Enclosing the natural occupation numbers of piperidine

Piperidine, C₅H₁₁N, has the SMILES C1CCNCC1, whose order numbers its heavy atoms. The conformer taken has these (x, y, z) in Å and their images under x → −x: C1 (0, 0.14, −1.38), C2 (1.26, −0.30, −0.63), C3 (1.21, 0.17, 0.83), N4 (0, −0.34, 1.47), H on C1 (0, −0.26, −2.40), H on C1 (0, 1.24, −1.48), H on C2 (1.34, −1.39, −0.64), H on C2 (2.16, 0.10, −1.12), H on C3 (2.08, −0.20, 1.38), H on C3 (1.27, 1.28, 0.85), H on N4 (0, −0.09, 2.45). Ĥ is the Coulomb Hamiltonian of 8 electrons (40 more are frozen) in 7 orbitals: 13a′² 9a″² 14a′² 15a′² of Hartree–Fock (RHF) in cc-pVDZ, and the span of their 3 most occupied MP2 natural virtuals. Its rounded integrals define a finite-basis problem, not the continuum one. Energies are in mEh, with totals counted from E(RHF) = −250.208 Eh. The Fock levels are 13a′ −462 (49% on H), 9a″ −440 (28% on H), 14a′ −438 (27% on H), 15a′ −362 (69% on N4), 10a″ 618 (48% on C1), 16a′ 622 (47% on C1) and 17a′ 892. Percentages are uncertified weights of orbitals on atoms (all H together) and, below, of vectors in excitations i → a of the RHF determinant (only the largest are listed).

ψ is the lowest of 260 ¹A′ states (in Cs), and n₁ ≥ … ≥ n₇ are the eigenvalues of its spin-summed one-electron density matrix. Given sharp floors L under its energy and β under the next level, bound them from the energies E and occupations of trial states φ: Ritz vectors in the Hartree–Fock determinant's Krylov spaces. Bounds are rounded outwards. Widths are taken from the printed bounds; other table entries, intermediate steps and diagnostics use unrounded values.

As an exception, sums of occupations come from their rounded bounds. The margin (±) from Weyl's inequality is rounded up.

The second ¹A′ level (61% 15a′ → 16a′), rounded down, is β = 743. A verified Cholesky factorization of Ĥ − β plus a rank-one term proves that only ψ lies below it (this step needs the whole matrix, and is not timed below). A converged Temple bound gives L ≈ −11.965. By Eckart, the angle between φ and ψ has sin²θ ≤ (E − L)/(β − L). Half of any orbital's occupation is a probability, sin²α, and no measurement separates two states by more than their angle, so α moves by at most θ. By min–max this holds for each n_k.

Krylov 2 lies 0.11208 above L, so θ ≤ arcsin √(0.11208/754.965) ≈ 0.01219. Its n₅ = 0.00786 has α = 0.0627, so ψ's lies between 2 sin²(0.0627 − θ) and 2 sin²(0.0627 + θ), in [0.0051, 0.0113]. Its n₄ = 1.99207 has α = 1.5078, so ψ's lies between 2 sin²(1.5078 − θ) and 2 sin²(1.5078 + θ), in [1.9887, 1.9949]. Weyl's inequality with the trace distance gives only n₅ = 0.0079 ± 0.0244, which does not even prove it positive. The last column divides by the uncertified true n₅ = 0.00749.
φ | dimension | ms to find φ | E − L | θ ≤ | true θ (uncertified) | n₄ of φ | of ψ | n₅ of φ | of ψ | width/n₅
RHF | 1 | <0.1 | 12.0 | 0.127 | 0.082 | 2 | [1.968, 2] | 0 | [0, 0.032] | 4.3
Krylov 2 | 2 | 0.4 | 0.112 | 0.0122 | 0.0075 | 1.9921 | [1.9887, 1.9949] | 0.0079 | [0.0051, 0.0113] | 0.83
Krylov 4 | 4 | 0.8 | 0.00263 | 0.00187 | 0.0015 | 1.9924 | [1.99194, 1.99287] | 0.0075 | [0.00704, 0.00797] | 0.12
Krylov 6 | 6 | 1 | 0.000187 | 0.000498 | 0.00036 | 1.9924 | [1.99232, 1.99257] | 0.0075 | [0.00734, 0.00759] | 0.033

With Krylov 6's θ ≤ 0.000498:
occupation | φ's natural orbital | in φ | α | in ψ
n₁ | 82% 14a′ | 1.99964 | 1.55742 | [1.999614, 1.999669]
n₂ | 100% 9a″ | 1.99731 | 1.53413 | [1.99723, 1.99739]
n₃ | 78% 13a′ | 1.99701 | 1.53213 | [1.99693, 1.99709]
n₄ | 92% 15a′ | 1.99245 | 1.50930 | [1.99232, 1.99257]
n₅ | 100% 17a′ | 0.00746 | 0.06113 | [0.00734, 0.00759]
n₆ | 100% 16a′ | 0.00315 | 0.03969 | [0.00307, 0.00323]
n₇ | 100% 10a″ | 0.00298 | 0.03858 | [0.00289, 0.00306]

The weak occupations, from n₅ on, add up to [0.01330, 0.01388], while 8 less the others gives [0.01328, 0.01391]. Provably none lies between 0.02 and 1.98, a common rule for choosing active orbitals. Lowering L by 0.1 would widen n₅ to [0.0049, 0.0106], by 1 to [0.001, 0.019] and by 10 to [0, 0.062].